Moment hierarchy for the spin-1 Heisenberg model on the triangle-decorated Union Jack lattice, J = (1, 1, −0.2, 1, −0.5)

Spins 1 sit on the infinite Union Jack lattice with an extra site joined to both ends of every bond. Its 2D cell has eight sites (A, B, C1, C2, D1 to D4), and A(1,0) is A shifted by (1,0) cells. Each cell's 18 bonds form five symmetry classes:
class 1, J₁ = 1: A–A(1,0), A–A(0,1) (original bonds, making a connected net)
class 2, J₂ = 1: A–C1, A–C1(−1,0), A–C2, A–C2(0,1) (making a connected net)
class 3, J₃ = −0.2: A–B, A–B(−1,0), A–B(0,1), A–B(−1,1) (original bonds, making a connected net)
class 4, J₄ = 1: A–D1, A–D2, A–D3, A–D4(−1,0) (making four-arm stars)
class 5, J₅ = −0.5: B–D1, B–D2(0,−1), B–D3(1,−1), B–D4 (making four-arm stars)
H = Σ J Sᵢ·Sⱼ counts each bond once, with ħ = 1. Bound the ground-state energy per site, e.

Bounds and proved ranges are rounded outwards (lower ends down, upper ends up). Gaps and percentages come from the printed numbers.

Let c₁, c₂, c₃, c₄, c₅ be the means of ⟨S·S⟩ over each class. Then e = 0.25 c₁ + 0.5 c₂ − 0.1 c₃ + 0.5 c₄ − 0.25 c₅. Squares give a first bound. Their four-spin terms cancel by S×S = iS, and an unbonded pair is given its extreme S·S.
Let S be A's spin, and L₁ the sum over A(1,0), A(−1,0), A(0,1), A(0,−1), L₂ the sum over C1, C1(−1,0), C2, C2(0,1), L₃ the sum over B, B(−1,0), B(0,1), B(−1,1) and L₄ the sum over D1, D2, D3, D4(−1,0). For U = −10.3 S − 0.5 L₁ − L₂ − 0.9 L₄ + iS×(0.5 L₁ + L₂ + 0.9 L₄) and V = 10.3 + S·(0.5 L₁ + L₂ + 0.9 L₄),
  0 ≤ U†·U + V² = 318.27 + 30.15 S·L₁ + 58.8 S·L₂ + 53.19 S·L₄ + 0.75 L₁² + 3L₁·L₂ + 2.7 L₁·L₄ + 3L₂² + 5.4 L₂·L₄ + 2.43 L₄².
On average S·L₁ = 4c₁, S·L₂ = 4c₂, S·L₄ = 4c₄, L₁² ≤ 20, L₁·L₂ ≤ 12 + 4c₂, L₁·L₄ ≤ 16, L₂² ≤ 20, L₂·L₄ ≤ 16 and L₄² ≤ 20, so 120.6 c₁ + 247.2 c₂ + 212.76 c₄ ≥ −607.47.
Let S be B's spin, and L₃ the sum over A, A(1,0), A(0,−1), A(1,−1) and L₅ the sum over D1, D2(0,−1), D3(1,−1), D4. For U = 1.9 S − L₃ + iS×L₃ and V = −1.9 + S·L₃,
  0 ≤ U†·U + V² = 10.83 − 14.4 S·L₃ + 3L₃².
On average S·L₃ = 4c₃ and L₃² ≤ 12 + 8c₁, so 24c₁ − 57.6 c₃ ≥ −46.83.
Let S be C1's spin, and L₂ the sum over A, A(1,0). For U = −2.1 S − L₂ + iS×L₂ and V = 2.1 + S·L₂,
  0 ≤ U†·U + V² = 13.23 + 9.6 S·L₂ + 3L₂².
On average S·L₂ = 2c₂ and L₂² = 4 + 2c₁, so 6c₁ + 19.2 c₂ ≥ −25.23.
Let S be D1's spin, and L₄ the spin of A and L₅ the spin of B. For U = 1.5 S + 0.7 L₄ − L₅ + iS×(−0.7 L₄ + L₅) and V = −1.5 + S·(−0.7 L₄ + L₅),
  0 ≤ U†·U + V² = 6.75 + 4.83 S·L₄ − 12S·L₅ + 1.47 L₄² − 4.2 L₄·L₅ + 3L₅².
On average S·L₄ = c₄, S·L₅ = c₅, L₄² = 2, L₄·L₅ = c₃ and L₅² = 2, so −4.2 c₃ + 4.83 c₄ − 12c₅ ≥ −15.69.
Multiplying by 0.001877, 0.000217, 0.001874 and 1/48 and adding gives e ≥ −1.52454 + R, with the remainder R = 0.00719 c₁ + 0.00003 c₂ − 0.0000008 c₃ + 0.00003 c₄ (rounded away from zero). Since c₁ ≥ −2, c₂ ≥ −2, c₃ ≤ 1 and c₄ ≥ −2, R ≥ −0.01451. So e ≥ −1.5391.

Any state bounds e from above. These repeat a unit along the given cell vectors, perhaps with commuting or disjoint gates on top, so that interval arithmetic can evaluate them on the infinite lattice.
optimized unit | repeated by | e ≤
16 unentangled spins | (1,1) (1,−1) | −0.9901
16 spins with 36 commuting gates exp(−iθSᶻSᶻ), one a bond, in local axes | (1,1) (1,−1) | −1.1020
one 8-site cluster | (1,0) (0,1) | −1.0725
one 8-site cluster joined by two 3-site gates | (1,0) (0,1) | −1.1089

The matrix ⟨P†Q⟩ over any list of operators is positive semidefinite in every state. A ground state averaged over symmetries keeps its energy, so entries can be equated under translations and 8 point operations, and many vanish or coincide by spin symmetries and time reversal. Optimizing over the remaining entries, or moments, is a semidefinite program, whose dual certificate is verified in interval arithmetic. Lists are centred on A, B, C1 and D1, with 1 included, and reach is the sum of an operator's sites' distances from the centre, in bonds. For example, with A, A(1,0), C1 as sites 0 to 2, the matrix's real part, summed over components, includes
P \ Q | S₀ | S₁ | S₂ | iS₀×S₁ | iS₀×S₂
S₀ | 2 | c₁ | c₂ | −c₁ | −c₂
S₁ | c₁ | 2 | c₂ | c₁ | 0
S₂ | c₂ | c₂ | 2 | 0 | c₂
iS₀×S₁ | −c₁ | c₁ | 0 | 4 − c₁ − ⟨(S₀·S₁)²⟩ | 2c₂ − Re⟨(S₀·S₁)(S₀·S₂)⟩
iS₀×S₂ | −c₂ | 0 | c₂ | 2c₂ − Re⟨(S₀·S₁)(S₀·S₂)⟩ | 4 − c₂ − ⟨(S₀·S₂)²⟩

rung | operators added (how many at each centre) | moments | e ≥ | relative gap to −1.1089 | uncertified c₁, c₂, c₃, c₄, c₅ | seconds
1 | Sᵢ to reach 1 (17+9+3+3) | 27 | −1.9804 | 79% | −0.63, −1.17, −1.17, −1.91, 1.60 | <0.1
2 | Sᵢ to reach 3 (145+129+93+73) | 305 | −1.9804 | 79% | −0.63, −1.17, −1.17, −1.91, 1.60 | 0.5
3 | Sᵢ·Sⱼ on bonds to reach 3 (96+64+31+23) | 649 | −1.9804 | 79% | −0.63, −1.17, −1.17, −1.91, 1.60 | 0.7
4 | Sᵢ×Sⱼ on bonds to reach 3 (96+64+31+23) | 1258 | −1.2469 | 12% | −0.26, −0.85, −0.57, −1.22, 0.82 | 3
5 | rank-2 SᵢSⱼ on bonds to reach 3 (96+64+31+23) | 1258 | −1.2469 | 12% | −0.26, −0.85, −0.57, −1.22, 0.82 | 3
6 | Sᵢ to reach 4 (257+241+189+161); Sᵢ·Sⱼ on bonds to reach 6 (312+280+199+155); Sᵢ×Sⱼ on bonds to reach 5 (248+216+147+109); rank-2 SᵢSⱼ on bonds to reach 6 (312+280+199+155) | 4359 | −1.2466 | 12% | −0.25, −0.85, −0.56, −1.22, 0.82 | 110
Rank 2 is the symmetric traceless part of the tensor product. The levels of a bond require −c₅ ≥ −1, but rungs 1, 2 and 3 have −1.60, −1.60 and −1.60. Rung 4 has −0.82.

Starting from rung 5's −1.2469, each group of operators is either dropped or extended by one shell, and the extensions' gains were used to choose rung 6:
operators | e ≥ if dropped | next reach (how many) | moments | e ≥ if extended
Sᵢ | −1.8010 | 4 (257+241+189+161) | 1506 | −1.2467
Sᵢ·Sⱼ on bonds | −1.5544 | 4 (136+104+59+41) | 1431 | −1.2469
Sᵢ×Sⱼ on bonds | −1.9804 | 4 (136+104+59+41) | 1604 | −1.2467
rank-2 SᵢSⱼ on bonds | −1.2469 | 4 (136+104+59+41) | 1777 | −1.2469
Dropping Sᵢ×Sⱼ on bonds costs most, 0.7335 or 532% of that rung's gap.

Rung 6 raises the −1.5391 worked out above to −1.2466, with a separate certificate that isn't printed. So −1.2466 ≤ e ≤ −1.1089, which is 0.1188 to 0.2565 below the unentangled state's −0.9901. Minimizing and maximizing a mean under rung 5 and e ≤ −1.1089 bounds it too.
symmetry-averaged mean | rung 6, uncertified | best trial state | proved range
c₁ | −0.253 | 0.542 | −1.063 to 0.932
c₂ | −0.854 | −1.027 | −1.267 to −0.254
c₃ | −0.565 | −0.681 | not run
c₄ | −1.215 | −1.123 | not run
c₅ | 0.821 | 0.951 | ≥ −0.196
S·S on A–D4 (2 steps) | 0.028 | not run | ≥ −1.141
S·S on A–D4(0,1) (2 steps) | −0.846 | not run | ≥ −1.469
S·S on A–D4(0,−1) (3 steps) | −0.851 | not run | ≥ −1.450
S·S on A–D4(1,0) (3 steps) | −0.833 | not run | not run
S·S on A–D4(1,−1) (4 steps) | −0.056 | not run | not run

At other values of the spin S, rung 5 and a state with commuting gates, its repeating unit and angles chosen afresh for each row, give these bounds, beside the rung's uncertified means, all divided by S²:
S | e/S² ≥ | e/S² ≤ | relative gap | c₁ | c₂ | c₃ | c₄ | c₅ | S·S on A–D4
1/2 | −1.4374 | −1.2566 | 14% | −0.24 | −1.05 | −0.51 | −1.39 | 0.83 | −0.02
3/2 | −1.1577 | −1.0624 | 9.0% | −0.28 | −0.76 | −0.57 | −1.12 | 0.82 | 0.02
2 | −1.1134 | −1.0435 | 6.7% | −0.29 | −0.71 | −0.57 | −1.07 | 0.82 | 0.02
5/2 | −1.0872 | −1.0325 | 5.3% | −0.30 | −0.69 | −0.57 | −1.04 | 0.82 | 0.02
3 | −1.0699 | −1.0253 | 4.3% | −0.30 | −0.67 | −0.57 | −1.03 | 0.82 | 0.01